Inner projections for two particles on a sphere, with van der Waals repulsion

Two spin-½ fermions on the surface of a sphere in ℝ³ have H = −½(∇₁² + ∇₂²) + V, with V = 2/r⁶ along the chord r, for unit radius. E is the lowest level of symmetry ¹S, whose states are functions of r alone.

Bounds are rounded outwards (lower ones down, upper ones up). Gaps come from the printed numbers.

Write the state as f(r) times the free state with orbital momenta 0 and 0. On f, H = K + V, and means ⟨…⟩ have the weight r on [0, 2]. Here Krᵏ = ¼k(k + 2) rᵏ − k² rᵏ⁻², so Kr = −1/r + (3/4)r, Kr² = −4 + 2r² and Kr³ = −9r + (15/4)r³. Its levels are 0, 2, 6, … ⟨Krᵏ⟩ = 0 and ⟨r⟩ = 4/3 give ⟨r⁻¹⟩ = 1, ⟨r²⟩ = 2, ⟨r³⟩ = 16/5, ⟨r⁴⟩ = 16/3, ⟨r⁵⟩ = 64/7, ⟨r⁶⟩ = 16, ⟨r⁷⟩ = 256/9, ⟨r⁸⟩ = 256/5, ⟨r⁹⟩ = 1024/11, ⟨r¹⁰⟩ = 512/3, ⟨r¹¹⟩ = 4096/13 and ⟨r¹²⟩ = 4096/7.

Schwarz's inequality gives V ≥ |g⟩⟨g|/⟨g²/V⟩ for any g. Choosing g = (K − ε)f makes this weaker repulsion solvable: it lifts as many of K's levels above ε as the quadratic form G = ⟨fg⟩ + ⟨g²/V⟩ has negative directions. Try f = 1, with Kf = 0 and 1/V = r⁶/2:
⟨r⁶f²⟩ = ⟨r⁶⟩ = 16.
So G = 8ε² − ε, negative from 0 to 0.125. Hence E ≥ 0.125.

At ε = 0.696, one level must be lifted:
f = 1 − 0.051r − 9.6r² + 2.1r³
g = 0.051/r + 37.704 − 18.902754r − 12.5184r² + 6.4134r³
⟨fg⟩ ≈ −41.1394
⟨g²/V⟩ ≈ 41.1078.
G ≈ −0.0316 < 0, so E ≥ 0.696. Bazley's projection on 1, 2, 4, 8 and 16 of K's eigenfunctions gives 0.125, 0.461, 0.709, 0.7223 and 0.725967.

Building f from the first n of 1, r, r², …, with Rayleigh–Ritz in r³, r⁴, r⁵, …, encloses E. Gaps are relative to V's shift of this level, about 0.726.
n | lower | upper | gap | time
2 | 0.63 | 0.78 | 21% | 9 ms
3 | 0.64 | 0.77 | 18% | 10 ms
4 | 0.696 | 0.736 | 5.5% | 10 ms
6 | 0.718 | 0.731 | 1.8% | 30 ms
8 | 0.7252 | 0.7267 | 0.21% | 30 ms
12 | 0.72594 | 0.72610 | 0.022% | 70 ms
16 | 0.726018 | 0.726036 | 0.0025% | 0.12 s
24 | 0.72602831 | 0.72602850 | 2.6×10⁻⁵% | 0.26 s
So 0.72602831 ≤ E ≤ 0.72602850.